Ising model on the AlB₂-type lattice, with J₁, J₂, J₃ and J₄

The infinite AlB₂-type lattice consists of the integer points (x, y, z) with z even and x − y divisible by 3 (type A), or z odd and x − y not divisible by 3 (type B), with metric R² = 2x² + 2xy + 2y² + z². Each site has a spin σ = ±1, and H = Σ J σᵢσⱼ, counting each pair once, with couplings labelled by symmetry class.

class | R² | example | pairs per site
1 | 2 | (1,0,1) to (0,1,1), B–B | 1
2 | 3 | (0,0,0) to (1,0,1), A–B | 4
3 | 4 | (1,0,−1) to (1,0,1), B–B | 2/3
4 | 6 | (0,1,−1) to (1,0,1), B–B, Δz = ±2 | 2

Bound the ground-state energy per site, E₀, for (J₁, J₂, J₃, J₄) = (4, −3, 3, 1), (−4, 2, 1, 4), (−3, −2, 1, 1) and (3, 2, −1, 1).

With spatial averages C = ⟨σᵢσⱼ⟩, the energy per site is E = J₁C₁ + 4J₂C₂ + (2/3)J₃C₃ + 2J₄C₄. An inequality that holds in every state of a small cluster can be averaged over all the cluster's symmetry images. That makes it a linear constraint on these moments in any configuration, periodic or not. Below, a, b, c, … are the values on a cluster's sites, in order, and brackets give the classes of their pairs. Each step adds a constraint that the last optimum violates, and minimizes E again. The steps were picked from a wider search, with the final certificate known.

For (4, −3, 3, 1), E = 4C₁ − 12C₂ + 2C₃ + 2C₄. Term by term, E ≥ −20 at the moments (C₁, C₂, C₃, C₄) = (−1, 1, −1, −1).
On the triangle a (0,0,0), b (1,0,1), c (0,1,1) [bc in class 1; ab, ac in 2], ⟨(b+c−a)²⟩ = 3 + 2C₁ − 4C₂ ≥ 1, as the sum is odd, so L₁ = 1 + C₁ − 2C₂ ≥ 0. It was −2 at the last optimum; now linear programming gives E ≥ −12 at (1, 1, −1, −1).
On the right triangle a (0,1,−1), b (0,0,0), c (1,0,1) [ab, bc in 2; ac in 4], (a−b+c)² ≥ 1 gives L₂ = 1 − 2C₂ + C₄ ≥ 0. It was −2; now E ≥ −8 at (−1, 0, −1, −1).
On (1,0,−1), (1,0,1), (0,1,1) [bc in 1; ab in 3; ac in 4], (a+b+c)² ≥ 1 gives L₃ = 1 + C₁ + C₃ + C₄ ≥ 0. It was −2, but (0, 1/2, −1, 0) still reaches −8.
On (1,0,−1), (0,0,0), (1,0,1) [ab, bc in 2; ac in 3], (a−b+c)² ≥ 1 gives L₄ = 1 − 2C₂ + C₃ ≥ 0. It was −1; now E ≥ −20/3 at (−1/3, 1/3, −1/3, −1/3).
On a (1,0,−1), b (0,1,−1), c (0,0,0), d (1,0,1), e (0,1,1) [ab, de in 1; ac, bc, cd, ce in 2; ad, be in 3; ae, bd in 4], ⟨(a+b−c+d+e)²⟩ = 5 + 4C₁ − 8C₂ + 4C₃ + 4C₄ ≥ 1, so L₅ = 1 + C₁ − 2C₂ + C₃ + C₄ ≥ 0. It was −2/3; now E ≥ −6 at (0, 1/2, 0, 0).
The certificate is E + 6 = 3L₁ + L₂ + L₄ + L₅, in which no term is negative. From above, a search of periodic cells suggests σ = −1 only where 4x − 4y + 3z ≡ 5 mod 12 (6-site cell). Per cell 3 of 6, 6 of 24, 2 of 4 and 6 of 12 pairs are antiparallel, which matches the optimum, so E₀ = −6.
Relative to the ordering energy (a uniformly random configuration’s energy minus this one’s), 6, the gap went 233%, 100%, 33%, 33%, 11%, 0, and dropping one constraint reopens it to 100% (L₁), 33% (L₂), 33% (L₄) or 11% (L₅). For general couplings the multipliers are (3J₁ − 6J₂ − 2J₃ − 6J₄)/6 on L₁, (6J₄ − 3J₁ − 6J₂ − 2J₃)/6 on L₂, (2J₃ − 3J₁ − 6J₂ − 6J₄)/6 on L₄ and (3J₁ + 6J₂ + 2J₃ + 6J₄)/6 on L₅. Varying J₄ alone, the proof holds for 0 ≤ J₄ ≤ 2. Below 0 the structure is beaten by σ = +1 only where 4x − 4y + 3z ≡ 1, 11 mod 12 (6-site cell), with moments (−1, 0, −1, 1). Above 2 it is beaten by σ = −1 only where x − y ≡ 1 mod 3 (3-site cell), with moments (−1, 0, 1, −1).

For (−4, 2, 1, 4), E = −4C₁ + 8C₂ + (2/3)C₃ + 8C₄. With L₁ to L₅, E ≥ −62/3 at (1, −1, −1, −1).
On the sites of L₄, (a+b+c)² ≥ 1 gives L₆ = 1 + 2C₂ + C₃ ≥ 0. It was −2; now E ≥ −58/3 at (1, −1, 1, −1).
On the sites of L₃, (a−b+c)² ≥ 1 gives L₇ = 1 − C₁ − C₃ + C₄ ≥ 0. It was −2; now E ≥ −38/3 at (1, 0, −1, −1).
The certificate is E + 38/3 = 4L₆ + (10/3)L₇ + (2/3)(1 − C₁) + (14/3)(1 + C₄). Take σ = −1 only where z ≡ 1 mod 4 (6-site cell). Per cell 0 of 6, 12 of 24, 4 of 4 and 12 of 12 pairs are antiparallel, which matches the optimum, so E₀ = −38/3.
Relative to the ordering energy, 38/3, the gap went 63%, 53%, 0, and dropping one constraint reopens it to 63% (L₆) or 53% (L₇). In this structure (0,0,0) and (0,0,2) and their periodic copies can each change at no cost, and no two share a term, so the residual entropy is at least (1/3) ln 2 per site.

For (−3, −2, 1, 1), E = −3C₁ − 8C₂ + (2/3)C₃ + 2C₄. With L₁ to L₇, E ≥ −25/3 at (1, 1, 1, 1).
The certificate is E + 25/3 = 2L₂ + (2/3)L₄ + 3(1 − C₁) + (8/3)(1 − C₂). Take σ = +1 everywhere. Per cell 0 of 3, 0 of 12, 0 of 2 and 0 of 6 pairs are antiparallel, which matches the optimum, so E₀ = −25/3.
Relative to the ordering energy, 25/3, dropping one constraint reopens the gap to 16% (L₄). Dropping just L₂ costs nothing. As C₄ = 1 + L₂ − 2(1 − C₂), and C₄ ≤ 1 always, any configuration within ε of E₀ has 1 − (3/4)ε ≤ C₄ ≤ 1.

For (3, 2, −1, 1), E = 3C₁ + 8C₂ − (2/3)C₃ + 2C₄. With L₁ to L₇, E ≥ −41/3 at (−1, −1, 1, −1).
On the sites of L₁, (a+b+c)² ≥ 1 gives L₈ = 1 + C₁ + 2C₂ ≥ 0. It was −2; now E ≥ −6 at (0, −1/2, 0, −1).
On the sites of L₂, (a+b+c)² ≥ 1 gives L₉ = 1 + 2C₂ + C₄ ≥ 0. It was −1; now E ≥ −17/3 at (−1, 0, 1, −1).
The certificate is E + 17/3 = (2/3)L₇ + (11/3)L₈ + (1/3)L₉ + (1 + C₄). Take σ = −1 only where x − y ≡ 1 mod 3 (3-site cell). Per cell 3 of 3, 6 of 12, 0 of 2 and 6 of 6 pairs are antiparallel, which matches the optimum, so E₀ = −17/3.
Relative to the ordering energy, 17/3, the gap went 141%, 5.9%, 0, and dropping one constraint reopens it to 71% (L₈) or 5.9% (L₉). Dropping just L₇ costs nothing. In this structure (0,0,0) and its periodic copies can each change at no cost, and no two share a term, so the residual entropy is at least (1/3) ln 2 per site.

The searches whose results were kept took under 0.01 s, with candidate clusters and inequalities already listed.